Entropy of a four-state model with anisotropic exclusions on the square lattice

Each site of the infinite square lattice is in one of the states a, b, c, d. Neighbours along x may not form the pairs ad, bc, cc, cd or dd, and neighbours along y must form one of the pairs ab, bb, bd, cd, in either order. All allowed configurations have weight 1. Bound κ = lim Z^(1/N), where Z sums these weights on a rectangle of N sites with free boundaries. The entropy per site is ln κ.

Bounds are rounded outwards (lower ones down, upper ones up). Gaps and percentages come from the printed numbers.

Let λₙ and μₙ be the growth factors of Z per row on an open strip and on a cylinder, with rows of n sites along x. Building Z column by column instead uses a matrix S that is symmetric, because the weights are mirror symmetric. Rayleigh's principle for S, with half of a strip as trial vector, gives κ^(n−m) ≥ λₙ/λₘ for odd m < n, and tr Sⁿ gives κⁿ ≤ μₙ for even n (Calkin–Wilf).

Each growth factor is the top eigenvalue of a transfer matrix T. Rows equivalent under spatial symmetry form one class. Entry (i, j) sums the weights of all rows of class j that can follow one of class i. Rows that are forbidden, or that nothing can follow, are left out.

Strip of 1, on a, b, c, d: T = [0 1 0 0; 1 1 0 1; 0 0 0 1; 0 1 1 0] has the characteristic factor x⁴ − x³ − 3x² + x + 1, so λ₁ ≈ 2.0953.
Strip of 2, on aa, ab, ac, bb, bd: T = [0 0 0 1 0; 0 1 0 1 1; 0 0 0 0 1; 1 2 0 1 2; 0 1 1 1 1] maps (8, 18, 5, 30, 19) to (30, 67, 19, 112, 72), so 67/18 ≤ λ₂ ≤ 19/5. Numerically, λ₂ ≈ 3.7494. Closing it changes nothing, so μ₂ = λ₂.
Strip of 3, on aaa, aab, aac, aba, abb, abd, aca, bab, bac, bbb, bbd, bdb, cac, dbd: T = [0 0 0 0 0 0 0 0 0 1 0 0 0 0; 0 0 0 0 1 0 0 0 0 1 1 0 0 0; 0 0 0 0 0 0 0 0 0 0 1 0 0 0; 0 0 0 0 0 0 0 1 0 1 0 1 0 0; 0 1 0 0 1 0 0 1 0 1 1 1 0 0; 0 0 0 0 0 0 0 1 1 1 0 1 0 0; 0 0 0 0 0 0 0 0 0 0 0 1 0 0; 0 0 0 1 2 2 0 0 0 1 2 0 0 1; 0 0 0 0 0 1 0 0 0 0 1 0 0 1; 1 2 0 1 2 2 0 1 0 1 2 1 0 1; 0 1 1 0 1 0 0 1 1 1 1 1 0 0; 0 0 0 1 2 2 1 0 0 1 2 0 0 1; 0 0 0 0 0 0 0 0 0 0 0 0 0 1; 0 0 0 0 0 0 0 1 2 1 0 1 1 0] maps (27, 58, 16, 65, 105, 70, 19, 130, 37, 189, 112, 133, 11, 77) to (189, 406, 112, 452, 727, 489, 133, 905, 259, 1311, 780, 924, 77, 537), so 727/105 ≤ λ₃ ≤ 77/11. Numerically, λ₃ ≈ 6.9535.
Cylinder of 3, on aaa, aab, aac, abb, bbb, bbd: T = [0 0 0 0 1 0; 0 0 0 1 1 1; 0 0 0 0 0 1; 0 1 0 2 1 2; 1 3 0 3 1 3; 0 1 1 2 1 2] maps (9, 21, 6, 36, 56, 37) to (56, 129, 37, 223, 347, 229), so 129/21 ≤ μ₃ ≤ 56/9. Numerically, μ₃ ≈ 6.1878.
Cylinder of 4, on aaaa, aaab, aaac, aabb, abab, abac, abbb, abdb, acac, bbbb, bbbd, bdbd: T = [0 0 0 0 0 0 0 0 0 1 0 0; 0 0 0 0 0 0 1 0 0 1 1 0; 0 0 0 0 0 0 0 0 0 0 1 0; 0 0 0 1 0 0 2 0 0 1 2 0; 0 0 0 0 1 0 2 2 0 1 2 1; 0 0 0 0 0 0 0 1 0 0 1 1; 0 1 0 2 1 0 3 2 0 1 3 1; 0 0 0 0 1 1 2 2 0 1 2 1; 0 0 0 0 0 0 0 0 0 0 0 1; 1 4 0 4 2 0 4 4 0 1 4 2; 0 1 1 2 1 1 3 2 0 1 3 1; 0 0 0 0 1 2 2 2 1 1 2 1] maps (17, 38, 11, 65, 91, 27, 126, 93, 8, 201, 130, 96) to (201, 457, 130, 778, 1086, 319, 1510, 1113, 96, 2400, 1548, 1148), so 319/27 ≤ μ₄ ≤ 457/38. Numerically, μ₄ ≈ 11.949.

Each eigenvalue lies between a Rayleigh quotient and the largest ratio (Tv)ᵢ/vᵢ of a positive vector (Collatz–Wielandt), and what follows uses those enclosures unrounded, or the exact values. The table takes the best m, and gives the least gap so far in ln κ over the entropy, Δ ≈ 0.617 per site. The time at n = 5 includes finding μ₅.
n | m | κ ≥ | κ ≤ | gap/Δ | time
2 | 1 | 1.7894 | 1.9364 | 13% | <0.01 s
3 | 1 | 1.8217 | – | 9.9% | <0.01 s
4 | 3 | 1.8523 | 1.8593 | 0.61% | 0.01 s
5 | 3 | 1.8525 | – | 0.59% | 0.01 s
6 | 5 | 1.8527 | 1.8538 | 0.096% | 0.06 s
7 | 5 | 1.8527 | – | 0.096% | 0.05 s
8 | 7 | 1.85274 | 1.85295 | 0.018% | 2 s
9 | 7 | 1.85274 | – | 0.018% | 2 s

Parity matters here: λ₃/λ₂ = 1.8546 exceeds κ and μ₃^(1/3) = 1.836 is below κ. Strips and cylinders with rows along y give 1.8524 ≤ κ ≤ 1.8569 up to n = 6.

Altogether 1.85274 ≤ κ ≤ 1.85295, so 0.61666 ≤ ln κ ≤ 0.61678. Averaging each interaction independently, like Pauling, gives κ ≈ 4 × 1/2 × 7/16 = 0.87500, whose logarithm lies 122% of Δ below the lower bound.